Spin conditions in density-matrix bounds: carbonyl cyanide (C₃N₂O) with C–C at 2.1 Å, (6e, 6o)

The model geometry is planar C2v, with these bond lengths in Å: C1–N1, C3–N2 1.14; C1–C2, C2–C3 1.46; C2–O 1.19. Angles: N1–C1–C2 180°, C2–C3–N2 180°, C3–C2–C1 108°. From there C1–C2 and C2–C3 are set to 2.1 Å, the pieces moving rigidly. H is the Coulomb Hamiltonian of 6 electrons in the 6 natural orbitals of a CASSCF/6-31G solution, averaged equally over ³B₂ and ¹A₁, with 17 inner orbitals (9 a₁, 1 a₂, 1 b₁, 6 b₂) kept full. This finite model is defined by its integrals in double precision, and its lower bounds say nothing about the continuum.

Orbitals (C2v labels; main atomic weights):
1 (a₁): σ(C–C); C2 2s 41%, C2 2p 24%, C1/C3 2p 22%
2 (b₁): π(C2–O); O 2p 64%, C2 2p 35%
3 (b₂): σ(C–C); C1/C3 2p 41%, C1/C3 2s 33%
4 (a₁): σ*(C–C); C1/C3 2s 35%, C1/C3 2p 27%, C2 2s 24%
5 (b₁): π*(C2–O); C2 2p 63%, O 2p 35%
6 (b₂): σ*(C–C); C2 2p 64%, O 2p 14%

The determinant Φ with occupations |221100⟩ and unpaired spins up lies at −296.8663 hartree. E is H's lowest triplet eigenvalue, in millihartree (mEh) from there, and −E will be called the correlation energy. How much does each way of imposing the spin tighten the lower bound, and can the bounds order the triplet and the singlet of this H?

Energy bounds are rounded outwards (lower ones down, upper ones up). The gaps and percentages that follow come from the printed numbers.

⟨H⟩ is linear in the one- and two-electron density matrices (the moments), so its minimum under conditions that every state obeys is a lower bound, here certified in interval arithmetic. The minimizing moments are called the optimum. With annihilators a, occupations n = a†a and their total N, ⟨B†B⟩ ≥ 0 for any linear combination B of monomials aa (D), a†a† (Q) or a†a (G). For aaa (T1) or a†aa (T2), the three-electron terms cancel in ⟨B†B + BB†⟩ ≥ 0. T2′ is ⟨B†B + CC†⟩ ≥ 0, where C is of type a†aa and B adds single annihilators to it.

Full CI (48 ³B₂ functions) gives a state Ψ with the leading weights |221100⟩ 0.902, |201120⟩ 0.034, |122001⟩ 0.025, |220101⟩ 0.0093, |120201⟩ 0.0093, |211110⟩ 0.0039 and occupations 1.946, 1.920, 1.008, 0.987, 0.086, 0.054. Ψ proves E ≤ −77.062 and is numerically exact, so a lower bound's gap to that is its own slack. The lowest singlet (¹A₁, led by |222000⟩ 0.833, |220200⟩ 0.058) is at most −180.299, the lowest quintet (⁵B₂, led by |211110⟩ 0.928, |112011⟩ 0.049) is at most 171.9 and the lowest septet (⁷A₁, led by |111111⟩ 1.00) is at most 464.3.

With only ⟨X(N − 6)⟩ = 0, for X = 1 or a†a, every spin is admitted, so the singlet caps the bound at −180.299. ⟨X(S_z − 1)⟩ = 0 admits every S ≥ 1. ⟨S²⟩ = 2 on spin-averaged moments admits mixtures, such as 5/6 singlet and 1/6 septet (5/6×0 + 1/6×12 = 2). Those trial states give 5/6×(−180.299) + 1/6×464.3 ≈ −72.9, which is above E, so this mixture does no harm. One can also fix ⟨S²⟩ together with any S_z of the triplet. In the top component, S_z = 1, which is Ψ's and has 4 ↑ and 2 ↓ electrons, ⟨S₋S₊⟩ = 2 − 1×2 = 0, so ⟨XS₊⟩ = 0 as well.

Lower bounds on E, with gaps over the correlation energy:
imposed | moments | DQG | DQG+T1 | DQG+T1+T2′ | seconds | ⟨S²⟩ at DQG
no spin | 120 | −193.5 (151%) | −184.1 (139%) | −180.8 (135%) | 0.1/0.2/0.4 | 0.00
S², averaged | 120 | −114.6 (49%) | −89.62 (16%) | −84.71 (9.9%) | 0.06/0.1/0.4 | 2.00
S_z = 1 alone | 276 | −84.24 (9.3%) | −77.645 (0.76%) | −77.111 (0.064%) | 0.2/0.3/1.8 | 2.01
S², S_z = 0 | 276 | −114.5 (49%) | −88.26 (15%) | −83.92 (8.9%) | 0.2/0.4/1.9 | 2.00
S², S_z = 1, S₊ | 276 | −84.00 (9.0%) | −77.612 (0.71%) | −77.105 (0.056%) | 0.3/0.5/1.5 | 2.00

The top component closes 82% of the averaged DQG gap. In a true triplet, the projection theorem gives that component's n↑, n↓ = n/2 ± 1/2 ⟨s·S⟩ for an orbital with occupation n and spin s. At the DQG optima (uncertified):
orbital | n↑, n↓ in Ψ | top component | averaged n | averaged ⟨s·S⟩ | implied n↑, n↓
1 | 0.995, 0.952 | 0.991, 0.945 | 1.882 | 0.087 | 0.985, 0.898
2 | 0.961, 0.958 | 0.957, 0.943 | 1.814 | 0.178 | 0.996, 0.818
3 | 0.980, 0.027 | 0.976, 0.040 | 1.291 | 0.733 | 1.012, 0.279
4 | 0.970, 0.018 | 0.960, 0.021 | 0.712 | 0.724 | 0.718, −0.006
5 | 0.044, 0.042 | 0.056, 0.046 | 0.187 | 0.167 | 0.177, 0.010
6 | 0.050, 0.003 | 0.061, 0.006 | 0.115 | 0.111 | 0.113, 0.002
No triplet has n₃↑ = 1.012 or n₄↓ = −0.006.

With S_z = 1 alone, the DQG optimum breaks ⟨XS₊⟩ = 0 for X = a†₄↓a₄↑.
term of XS₊ | Ψ | that optimum
a†₁↑a†₄↓a₄↑a₁↓ | 0.000 | 0.000
a†₂↑a†₄↓a₄↑a₂↓ | 0.000 | 0.002
a†₃↑a†₄↓a₄↑a₃↓ | 0.000 | 0.000
n₄↓ − n₄↑n₄↓ | 0.002 | 0.007
a†₄↓a†₅↑a₅↓a₄↑ | −0.002 | −0.004
a†₄↓a†₆↑a₆↓a₄↑ | 0.000 | 0.000
sum | 0.000 | 0.005

Even in the top component, the DQG optimum violates T1, for example on orbitals 1 [σ(C–C)], 2 [π(C2–O)], 3 [σ(C–C)], 4 [σ*(C–C)], 5 [π*(C2–O)] and 6 [σ*(C–C)]. Take B₁ = a₆↑a₅↑a₃↓, B₂ = a₅↑a₄↑a₁↓ and B₃ = a₅↑a₂↓a₂↑ (braces are anticommutators).
rounded mean of | Ψ | DQG
{B₁†, B₁} = n₃↓n₅↑n₆↑ + (1−n₃↓)(1−n₅↑)(1−n₆↑) = 1 − n₃↓ − n₅↑ − n₆↑ + n₃↓n₅↑ + n₃↓n₆↑ + n₅↑n₆↑ | 0.910 | 0.935
{B₂†, B₂} = n₁↓n₄↑n₅↑ + (1−n₁↓)(1−n₄↑)(1−n₅↑) | 0.061 | 0.035
{B₃†, B₃} = n₂↑n₂↓n₅↑ + (1−n₂↑)(1−n₂↓)(1−n₅↑) | 0.003 | 0.000
{B₁†, B₂} = −[n₅↑ + (1−n₅↑)]a†₃↓a†₆↑a₄↑a₁↓ = −a†₃↓a†₆↑a₄↑a₁↓ | −0.158 | −0.178
{B₁†, B₃} = −[n₅↑ + (1−n₅↑)]a†₃↓a†₆↑a₂↓a₂↑ = −a†₃↓a†₆↑a₂↓a₂↑ | 0.004 | −0.023
{B₂†, B₃} = [n₅↑ + (1−n₅↑)]a†₁↓a†₄↑a₂↓a₂↑ = a†₁↓a†₄↑a₂↓a₂↑ | −0.007 | −0.007
For B = B₁ + 4B₂ + 4B₃, the last column gives ⟨B†B + BB†⟩ = 0.935 + 16×0.035 + 16×0.000 − 8×0.178 − 8×0.023 − 32×0.007 = −0.337, against 0.478 in Ψ. Alone, this 3×3 block gives E ≥ −83.60, closing 5.8% of the gap.

There too, the DQG optimum violates T2, for example on orbitals 2 [π(C2–O)], 3 [σ(C–C)], 5 [π*(C2–O)] and 6 [σ*(C–C)]. Take B₁ = a†₂↑a₅↑a₃↓, B₂ = a†₅↓a₃↓a₂↓ and B₃ = a†₆↑a₅↑a₂↓.
rounded mean of | Ψ | DQG
{B₁†, B₁} = (1−n₂↑)n₃↓n₅↑ + n₂↑(1−n₃↓)(1−n₅↑) = n₂↑ − n₂↑n₃↓ − n₂↑n₅↑ + n₃↓n₅↑ | 0.932 | 0.950
{B₂†, B₂} = n₂↓n₃↓(1−n₅↓) + (1−n₂↓)(1−n₃↓)n₅↓ | 0.064 | 0.043
{B₃†, B₃} = n₂↓n₅↑(1−n₆↑) + (1−n₂↓)(1−n₅↑)n₆↑ | 0.004 | 0.000
{B₁†, B₂} = −[n₃↓ + (1−n₃↓)]a†₅↑a†₅↓a₂↓a₂↑ = −a†₅↑a†₅↓a₂↓a₂↑ | 0.186 | 0.188
{B₁†, B₃} = [n₅↑ + (1−n₅↑)]a†₃↓a†₆↑a₂↓a₂↑ = a†₃↓a†₆↑a₂↓a₂↑ | −0.004 | 0.023
{B₂†, B₃} = −[n₂↓ + (1−n₂↓)]a†₃↓a†₆↑a₅↓a₅↑ = −a†₃↓a†₆↑a₅↓a₅↑ | −0.007 | −0.007
For B = B₁ − 3B₂ − 4B₃, the last column gives ⟨B†B + BB†⟩ = 0.950 + 9×0.043 + 16×0.000 − 6×0.188 − 8×0.023 − 24×0.007 = −0.143, against 0.320 in Ψ. Alone, this 3×3 block gives E ≥ −83.86, closing 2.0% of the gap.

With averaged moments, the DQG optimum violates T1, for example on orbitals 2 [π(C2–O)], 4 [σ*(C–C)] and 5 [π*(C2–O)]. Take B₁ = a₅↑a₄↑a₂↓ and B₂ = a₅↑a₄↓a₂↑.
rounded mean of | averaged Ψ | DQG
{B₁†, B₁} = n₂↓n₄↑n₅↑ + (1−n₂↓)(1−n₄↑)(1−n₅↑) = 1 − n₂↓ − n₄↑ − n₅↑ + n₂↓n₄↑ + n₂↓n₅↑ + n₄↑n₅↑ | 0.002 | 0.010
{B₂†, B₂} = n₂↑n₄↓n₅↑ + (1−n₂↑)(1−n₄↓)(1−n₅↑) | 0.003 | −0.006
{B₁†, B₂} = [n₅↑ + (1−n₅↑)]a†₂↓a†₄↑a₄↓a₂↑ = a†₂↓a†₄↑a₄↓a₂↑ | 0.000 | 0.026
The last column's −0.006 for B₂ is already impossible, and the cross term makes it worse. For B = B₁ − B₂, ⟨B†B + BB†⟩ = 0.010 − 0.006 − 2×0.026 = −0.048, against 0.005 in the averaged Ψ.

The singlet is bounded with averaged moments and ⟨S²⟩ = 0. With the top component's bounds and the two trial energies, that encloses its height above the triplet.
conditions | singlet ≥ | at least | at most
DQG | −193.34 | −193.34 − (−77.062) = −116.278 | −180.299 − (−84.00) = −96.299
DQG+T1 | −183.49 | −183.49 − (−77.062) = −106.428 | −180.299 − (−77.612) = −102.687
DQG+T1+T2′ | −180.789 | −180.789 − (−77.062) = −103.727 | −180.299 − (−77.105) = −103.194
DQG proves that the singlet is the lower of the two in these orbitals, and the last rung pins the splitting to a width of 0.533, or 0.52% of the trial energies' difference.